Two protons and three neutrons in the 0g9/2 shell with a delta force: bounds on the lowest I = 15/2, T = 1/2 level

Two protons and three neutrons occupy one j = 9/2 orbit, a finite basis of 20 states, as in the simplest model of ⁸⁵Mo on a ⁸⁰Zr core. In MeV,
H = −2 n₀ − 2.06 n₁ − 0.48 n₂ − 0.9 n₃ − 0.25 n₄ − 0.73 n₅ − 0.15 n₆ − 0.8 n₇ − 0.08 n₈ − 1.45 n₉,
where n_J counts the pairs of angular momentum J = 0, …, 9 (isospin 1 for even J, 0 for odd). The pair energies are those of an attractive contact force whose spin-triplet strength is 2 times its singlet strength, scaled and rounded. Bound E, the lowest of the 19 levels with total spin I = 15/2 and isospin T = 1/2.

Bounds are rounded outwards (lower ones down, upper ones up), and the certificate's collected terms down. Gaps and percentages come from the printed numbers.

⟨H⟩ depends only on the mean n_J ≥ 0, so minimizing it under any conditions that every state obeys bounds E from below. There are 5·4/2 = 10 pairs, so E ≥ 10·(−2.06) = −20.6. Written as a sum over pairs, T² fixes Y = n₀ + n₂ + n₄ + n₆ + n₈ at T(T + 1)/2 + 3·5·3/8 = 6. Likewise I² fixes X = 2 n₁ + 6 n₂ + 12 n₃ + 20 n₄ + 30 n₅ + 42 n₆ + 56 n₇ + 72 n₈ + 90 n₉ at I(I + 1) + 5·3·j(j + 1) = 255/4 + 1485/4 = 435. These sum rules give −15.80, at n₀ = 119/24, n₈ = 25/24 and n₉ = 4.

The square of the rank-k multipole operator (k = 2, …, 9) can't be negative. Recoupled into pairs, it is G_k = 5 + 2 Σ R_k(J) n_J ≥ 0, with R_k(J) = −10(−1)^J{9/2 9/2 J; 9/2 9/2 k} (a 6j symbol). The isovector one (k ≥ 1) is G′_k = 15 + 2 (Σ_(J even) − 3 Σ_(J odd)) R_k(J) n_J ≥ 0. The SO(5) quasi-spin Casimir gives n₀ = [(5 − v)(21 − v)/4 + t(t + 1) − 3/4]/10 at seniority v and reduced isospin t. State counting allows (v, t) = (3, 3/2), (3, 1/2) and (5, 1/2), with n₀ = 6/5, 9/10 and 0, so n₀ ≤ 6/5.

Of these 18 inequalities the minimum violates seven. Each step imposes the violated one that raises the bound most. Only the closest runners-up are named, and bounds come from the unrounded minima.
1. Imposing n₀ ≤ 6/5 gives E ≥ −10.46, at n₀ = 6/5, n₁ = 123/40, n₈ = 24/5 and n₉ = 37/40. In its place, G₅ (which was −5.1) would give −12.99, G₇ (which was −4.9) would give −13.41 and G₉ (which was −4.9) would give −13.71.
2. G₃ = 5 − (6006 n₀ + 4550 n₁ + 2093 n₂ − 555 n₃ − 2429 n₄ − 2709 n₅ − 1120 n₆ + 1568 n₇ + 2940 n₈ − 1764 n₉)/3003 is −6.22 there. Imposing G₃ ≥ 0 gives E ≥ −10.27, at n₀ = 6/5, n₁ ≈ 0.5676, n₂ ≈ 3.343, n₈ ≈ 1.457 and n₉ ≈ 3.432. In its place, G₅ (which was −2.0) would give −10.40, G′₂ (which was −3.6) would give −10.40 and G′₉ (which was −2.5) would give −10.41.
3. G′₁ = 15 − (198 n₀ − 570 n₁ + 174 n₂ − 450 n₃ + 118 n₄ − 234 n₅ + 30 n₆ + 78 n₇ − 90 n₈ + 486 n₉)/99 is −5.53 there. Imposing G′₁ ≥ 0 gives E ≥ −10.21, at n₀ = 6/5, n₁ ≈ 0.957, n₂ ≈ 2.47, n₆ ≈ 0.788, n₈ ≈ 1.55 and n₉ ≈ 3.04. In its place, G₉ (which was −0.12) would give −10.27.
Now all 18 hold. For a certificate, subtract the conditions with rounded multipliers, collect terms, and give all 10 pairs the lowest coefficient:
H ≥ H − 1.362 (6/5 − n₀) − 0.09137 G₃ − 0.01053 G′₁ − 1.56 (Y − 6) − 0.006025 (X − 435)
≥ 9.7316 − 1.9942 n₀ − 1.9943 n₁ − 1.9940 n₂ − 1.0371 n₃ − 1.9919 n₄ − 1.0181 n₅ − 1.9940 n₆ − 1.0814 n₇ − 1.9940 n₈ − 1.9943 n₉
≥ 9.7316 − 10·1.9943 ≥ −10.22. The unrounded certificate, which isn't printed, proves the stronger −10.21.
Leaving out one group at a time, the linear program falls to −11.42 without seniority, to −10.40 without the odd-rank G_k and to −10.27 without the G′_k, and can spare the even-rank G_k.

Trial states in this sector bound E from above. One of greatest G₂, with n_J ≈ 0.34, 0.35, 1.65, 0.64, 1.77, 0.45, 0.70, 0.08, 1.53, 2.48, gives E ≤ −7.43. The best I = 15/2, T = 1/2 vector in 169 determinants (40 ms), with n_J ≈ 0.88, 0.42, 0.83, 0.35, 1.31, 0.58, 1.75, 0.56, 1.23, 2.09, gives E ≤ −7.91. The best vector's excess of 2.31 MeV over −10.22 comes from the certificate's terms (multiplier times value in the unrounded state), led by 0.9762·0.579 for n₅ (24%), 0.9129·0.562 for n₇ (22%), 1.362·0.325 for (6/5 − n₀) (19%), 0.09137·4.06 for G₃ (16%) and 0.9572·0.353 for n₃ (15%).

For O of the form a†a†a† (T1) or a†a†a (T2), the three-body terms of O†O + OO† ≥ 0 cancel, which leaves 49 matrix conditions on the n_J, of size ≤ 10. Step 3 violates nine, above all T2 at rank 11/2 and isospin 1/2. That one implies −26 n₀ + 95 n₁ − 20 n₂ + 144 n₃ + 6 n₄ + 73 n₅ + 16 n₆ + 38 n₇ + 31 n₈ − 40 n₉ ≥ 0, where step 3 has −51, and this cut alone gives −10.18. With all 49, a minimum (uncertified) has n_J ≈ 1.20, 1.12, 1.33, 0.00, 1.38, 0.00, 0.18, 0.20, 1.91, 2.68.
conditions | E ≥ | gap | time
sum rules | −15.80 | 357% | <1 ms
linear program | −10.21 | 104% | 3 ms
+ T1 | −10.21 | 104% | 30 ms
+ T2 | −9.92 | 91% | 80 ms
Gaps to the upper bound are shares of the 2.21 MeV of binding below −5.70, the mean energy of all T = 1/2 states. So −9.92 ≤ E ≤ −7.91 MeV, with the lower bound from the T2 row, whose own certificate isn't printed.

Nearby spins have these numbers of levels, two lower bounds and upper bound.
I | levels | linear program | + T1, T2 | E ≤
7/2 | 17 | −10.50 | −10.30 | −9.19
9/2 | 19 | −11.54 | −10.74 | −9.65
11/2 | 20 | −10.38 | −10.15 | −8.62
13/2 | 21 | −10.30 | −10.04 | −8.66
15/2 | 19 | −10.21 | −9.92 | −7.91
17/2 | 18 | −10.11 | −9.78 | −7.99
19/2 | 16 | −9.59 | −9.27 | −7.47
21/2 | 14 | −9.87 | −9.42 | −7.62
The lowest T = 1/2 level lies at or below −9.65. Run on all 19 possible spins, listed or not, the linear program leaves I = 1/2, 3/2, 5/2, 7/2, 9/2, 11/2, 13/2, 15/2, 17/2 or 21/2 for it, the least bound among the rest being −9.59 at I = 19/2. Adding T1 and T2 leaves I ≤ 17/2, the least bound among the rest being −9.42 at I = 21/2.